Certifying the spin gap of the anion of tetrathiafulvalene in the Hubbard model

The neutral parent is C₆H₄S₄, with the SMILES C1=CSC(=C2SC=CS2)S1. Its 10 heavy atoms, numbered in that order, have one π orbital each, and the 11 bonds are 1–2–…–9, 1–10, 4–10 and 5–9. The Hamiltonian is H = −t Σ hᵢⱼ + Σ εᵢnᵢ + U Σ nᵢ↑nᵢ↓, where hᵢⱼ = Σσ (c†ᵢσ cⱼσ + h.c.) hops along a bond. Here t = 1 and U = 1.5, so energies are in units of t. The site energy εᵢ is −1.75 on sulfurs 3, 6, 9 and 10, and 0 elsewhere.

For 15 π electrons in this finite lattice model, E(S) is the lowest energy with total spin S. Which spin lies lowest, and by how much?

Bounds are rounded outwards (lower ones down, upper ones up). Gaps and percentages come from the rounded numbers.

The Hückel levels are −3.147, −2.822, −2.075 (twice), −1, −0.587, 0.397, 1.325 (twice) and 1.659, so 15 free electrons leave an open shell, with one in the two orbitals at 1.325.

S | multiplets | free electrons | E(S) ≤ (Lanczos vector)
1/2 | 3,300 | −21.29 | −12.854
3/2 | 1,848 | −20.37 | −12.212
5/2 | 252 | −18.12 | −10.619

The trial states suggest Δ = E(3/2) − E(1/2) ≈ 0.642, but a positive lower bound on Δ needs a lower bound on E(3/2) above −12.854. We minimize ⟨H⟩ over moments for which ⟨A†B⟩ is a positive semidefinite matrix, and verify the dual solution in interval arithmetic. The sector enters as ⟨A†Z⟩ = 0 for Z = Σnᵢ − 15 and the total Sᶻ − S and S⁺, which annihilate a multiplet's top state. Operators that lead to an impossible sector are set to annihilate the state. Moments are averaged over the eight permutations of the atoms that preserve H. Rung 0 draws A and B from 1, cᵢσ, nᵢ, nᵢ↑nᵢ↓, cᵢ↑cᵢ↓ and the spins Sᵢ, and each later rung adds a family, all together with adjoints, spin-rotated images and i ↔ j.

rung | added | moments | seconds | E(1/2) ≥ | E(3/2) ≥ | Δ ≥ | Δ ≤
0 | – | 150 and 150 | 0.3 | −13.795 | −12.867 | −0.013 | 1.583
1 | nᵢ↓cᵢ↑ on the 10 atoms | 212 and 212 | 0.4 | −13.159 | −12.334 | 0.520 | 0.947
2 | Sᶻᵢcⱼ↑ + S⁻ᵢcⱼ↓ on the 11 bonds | 446 and 446 | 1.1 | −12.938 | −12.262 | 0.592 | 0.726
3 | Sᶻᵢcₖ↑ + S⁻ᵢcₖ↓ on the 14 pairs i, k two bonds apart | 942 and 942 | 6.2 | −12.914 | −12.248 | 0.606 | 0.702
4 | c†ᵢσ cⱼσ′ and cᵢσ cⱼσ′ on the 11 bonds | 1228 and 1228 | 11 | −12.897 | −12.233 | 0.621 | 0.685
5 | c†ⱼ↓cᵢ↑cᵢ↓ on the 11 bonds | 1679 and 1679 | 18 | −12.877 | −12.221 | 0.633 | 0.665
6 | nᵢcⱼ↑ on the 11 bonds | 2252 and 2252 | 36 | −12.866 | −12.218 | 0.636 | 0.654

Rung 1 is the first to prove Δ > 0, and the last bracket is 2.8% as wide as the expected gap. For the other spins, a certified diagonalization gives E(5/2) ≥ −10.620. So the ground state is a doublet, and these bounds put every other spin at least 0.636 higher. The differences of each rung's two lower bounds, 0.825, 0.676, 0.666, 0.664, 0.656 and 0.648 from rung 1 on, are only estimates. At rung 5, a rotation-invariant mixture with only ⟨S²⟩ ≥ 15/4 has 774 moments and gives E(3/2) ≥ −12.719, a loss of 0.498. Keeping Sᶻ = 3/2 but dropping the condition on S⁺ gives −12.221, with no loss at these digits.

Some uncertified moments at rung 6, beside the symmetry-averaged trial states', are:

moment | S = 1/2, optimum | S = 1/2, trial | S = 3/2, optimum | S = 3/2, trial
⟨Sᶻ₁⟩ | 0.113 | 0.114 | 0.266 | 0.266
⟨Sᶻ₃⟩ | 0.013 | 0.012 | 0.076 | 0.076
⟨Sᶻ₄⟩ | −0.002 | −0.003 | 0.066 | 0.065
⟨h₁₂⟩ | 1.251 | 1.261 | 0.717 | 0.716
⟨h₁,₁₀⟩ | 0.550 | 0.545 | 0.559 | 0.558
⟨h₃₄⟩ | 0.560 | 0.557 | 0.797 | 0.799
⟨h₄₅⟩ | 1.458 | 1.470 | 1.182 | 1.188
electrons per orbital at −1.000 | 1.979 | 1.978 | 1.966 | 1.968
electrons per orbital at −0.587 | 1.979 | 1.978 | 1.984 | 1.987
electrons per orbital at 0.397 | 1.943 | 1.961 | 1.025 | 1.022
electrons per orbital at 1.325 | 0.531 | 0.525 | 0.998 | 1.000
electrons per orbital at 1.659 | 0.051 | 0.045 | 0.039 | 0.033